A two-dimensional exciton with Rashba coupling in both bands

In effective atomic units, H = ½p² + (σ_xp_y − σ_yp_x) − 0.75(τ_xp_y − τ_yp_x) − 1/r describes the relative motion at zero total momentum, with Pauli matrices σ and τ for the two carriers and no exchange. Enclose E, the lowest level with J_z = L_z + (σ_z + τ_z)/2 = 1, in the 2D continuum.

Bounds, including intermediate ones, are rounded outwards (lower ones down, upper ones up), and each ε up to which W ≥ 0 is proved is rounded down. Gaps and percentages come from the printed numbers.

Without the attraction, H₀ has the lowest band ½p² − √((1.75p_y)² + (1.75p_x)²). Its minimum is at |p| = 1.75, where the energy is E₀ = −1.75²/2 = −49/32.

Absorbing the coupling into a matrix gauge field costs at most (3.0625 + 3.0625)/2, so the diamagnetic inequality gives E ≥ −2 − 3.0625 = −5.0625. Giving 0.265p² to the attraction puts its lowest level in this sector, n = 1/2, at −2/0.53. Then the band of H₀ − 0.265p² starts at −1.75²/0.94 ≥ −3.258. Together, E ≥ −7.032. From above, the trial function e^(−λr) with n, m, spin = 1/2, 0, ↑↑ has ⟨H⟩ = 0.5λ² − 2λ, and λ = 2 gives E ≤ −2.

To prove E ≥ ε, show that H − ε has no negative eigenvalue. For a share t of the kinetic energy, write H − ε = [t(p² + λ²)/2 − 1/r] + W. The bracket is diagonal in the Sturmians, which are Coulomb functions with the common exponent λ and ⟨1/r⟩ = 1. Its entries are tλn − 1, with n = radial nodes + |m| + ½, so only the first few are negative. If W ≥ 0, then W ≥ WP(PWP)⁻¹PW for any projector P (Aronszajn), and with P on a few Sturmians that leaves a finite matrix. For one function φ, with w = ⟨s, Wφ⟩ on each Sturmian s, the determinant changes sign, so that one negative eigenvalue is lifted, if ⟨φ, Wφ⟩ + Σw²/(tλn − 1) < 0. Sturmians left out of a table have w = 0.

Take t = 0.4, λ = 3 and ε = −4.36. Then the band of H₀ − 0.2p² starts at −1.75²/1.2 = −245/96. That is at least ε + tλ²/2 = −2.56, so W ≥ 0. For the single Sturmian φ with n, m, spin = 1/2, 0, ↑↑,
  Wφ = [0.9/r − 0.14 + (σ_xp_y − σ_yp_x) − 0.75(τ_xp_y − τ_yp_x)]φ.
The table has each operator's element between s and φ at λ = 1. By scaling, w is their sum with the weights −0.14/3 ≈ −0.046667, 1 and −0.75, plus 0.9 for s = φ.
s (n, m, spin) | overlap | σ_xp_y − σ_yp_x | τ_xp_y − τ_yp_x | w | tλn − 1 | w²/(tλn − 1)
1/2, 0, ↑↑ | 1/2 | 0 | 0 | 0.8767 | −0.4 | −1.922
3/2, 0, ↑↑ | −1/2 | 0 | 0 | 0.02333 | 0.8 | 6.8e-4
3/2, 1, ↑↓ | 0 | 0 | √2/2 | −0.5303 | 0.8 | 0.3515
3/2, 1, ↓↑ | 0 | √2/2 | 0 | 0.7071 | 0.8 | 0.6250
The last column and ⟨φ, Wφ⟩ = 0.8767 add up to −0.068 < 0. That lifts the bracket's only negative entry, so E ≥ −4.36.

A mixture φ = Σ c·s does better, at t = 0.4, λ = 2.5 and ε = −3.91. Then the band of H₀ − 0.2p² starts at −1.75²/1.2 = −245/96. That covers ε + tλ²/2 = −2.66. With ⟨X⟩ for ⟨s, Xφ⟩ at λ = 2.5,
  w = ⟨s, Wφ⟩ = 1.5·n·c + 0.785⟨1⟩ + ⟨σ_xp_y − σ_yp_x⟩ − 0.75⟨τ_xp_y − τ_yp_x⟩.
s (n, m, spin) | c | ⟨1⟩ | ⟨σ_xp_y − σ_yp_x⟩ | ⟨τ_xp_y − τ_yp_x⟩ | w | tλn − 1 | w²/(tλn − 1)
1/2, 0, ↑↑ | 20 | 3.8000 | −2.8284 | 1.4142 | 14.094 | −0.5 | −397.28
3/2, 0, ↑↑ | 1 | −3.4000 | 0 | 0 | −0.41900 | 0.5 | 0.351
3/2, 1, ↑↓ | 2 | 1.20000 | 0 | 14.1421 | −5.1646 | 0.5 | 53.346
3/2, 1, ↓↑ | −4 | −2.40000 | 14.1421 | 0 | 3.2581 | 0.5 | 21.230
5/2, 0, ↑↑ | 0 | −0.40000 | 2.8284 | −1.4142 | 3.5751 | 1.5 | 8.5209
5/2, 1, ↑↓ | 0 | −0.69282 | 0 | 1.2247 | −1.4624 | 1.5 | 1.43
5/2, 1, ↓↑ | 0 | 1.3856 | 1.2247 | 0 | 2.3124 | 1.5 | 3.5648
5/2, 2, ↓↓ | 0 | 0 | 3.4641 | −6.9282 | 8.6603 | 1.5 | 50.001
Here Σ cw = 258.1 and the last column sums to −258.8. Their total is negative, so E ≥ −3.91.

Now P takes all Sturmians with n ≤ N. The upper bound is Rayleigh–Ritz's in the same shells, with its own λ, and both are checked in interval arithmetic.
N | functions | λ | t | lower | upper | gap/binding | seconds, given λ
1/2 | 1 | 2.9 | 0.41 | −4.32 | −2.0 | 1.1 | 0.008
3/2 | 4 | 2.9 | 0.35 | −3.85 | −3.25 | 0.27 | 0.007
5/2 | 8 | 2.9 | 0.339 | −3.748 | −3.688 | 0.027 | 0.009
9/2 | 16 | 2.9 | 0.337 | −3.72975 | −3.7282 | 7.1e-4 | 0.01
13/2 | 24 | 2.9 | 0.337 | −3.729312 | −3.729276 | 1.6e-5 | 0.01
19/2 | 36 | 2.9 | 0.33 | −3.72930132 | −3.72930119 | 5.9e-8 | 0.01
The binding energy obeys 2.19805119 ≤ E₀ − E ≤ 2.19805132, and relative gaps use its lower end. The earlier lower bounds fall short of the best upper one by 61% (diamagnetic inequality), 150% (shared kinetic energy), 29% (one-function projection) and 8.2% (mixture).

Perturbation theory from −2 adds −1.5625 (|m| = 1) at second order. Its total, −3.563, is above the best upper bound by 7.6% of the binding energy.

At N = 13/2 and λ = 2.9, a small t leaves more Sturmians with tλn < 1, and a large t makes W ≥ 0 fail sooner:
t | 1/(tλ) | W ≥ 0 is proved up to ε = | lower
0.03 | 11.5 | −1.705 | none found
0.08 | 4.31 | −2.001 | −3.72970
0.2 | 1.72 | −2.756 | −3.729363
0.337 | 1.02 | −3.727 | −3.729312
0.66 | 0.522 | −7.279 | −7.29

The best Ritz function's moments (uncertified), with the first trial's in brackets, are ⟨1/r⟩ ≈ 3.90 (4.00), ⟨r⟩ ≈ 0.506 (0.500), ⟨σ_xp_y − σ_yp_x⟩ ≈ −2.09 (0), ⟨τ_xp_y − τ_yp_x⟩ ≈ 1.96 (0), ⟨σ_z⟩ ≈ 0.496 (1.00) and ⟨σ·τ⟩ ≈ −0.250 (1.00). The weights of abs(m) = 0, 1 and 2 are 0.6116, 0.3140 and 0.0744.

Other levels, bounded the same way:
sector | level | lower | upper | level − E ≥ | ≤
J_z = 0, even mirror parity | 1 | −2.0618 | −2.0617 | 1.6675 | 1.6677
J_z = 0, odd mirror parity | 1 | −4.4036 | −4.4035 | −0.6743 | −0.6741
J_z = 2 | 1 | −2.2289 | −2.2288 | 1.5004 | 1.5006

The sector's lowest level of H + g(σ_xp_y − σ_yp_x) is concave in g, and its slope is the mean ⟨σ_xp_y − σ_yp_x⟩. So the chords between lower bounds at ±g and E ≤ −3.72930119 enclose that mean.
g | lower at g | lower at −g | mean ≥ | ≤
0.3 | −4.41025796 | −3.16499345 | −2.27 | −1.88
0.03 | −3.79247438 | −3.66728220 | −2.106 | −2.067
0.003 | −3.73556702 | −3.72304715 | −2.0887 | −2.0846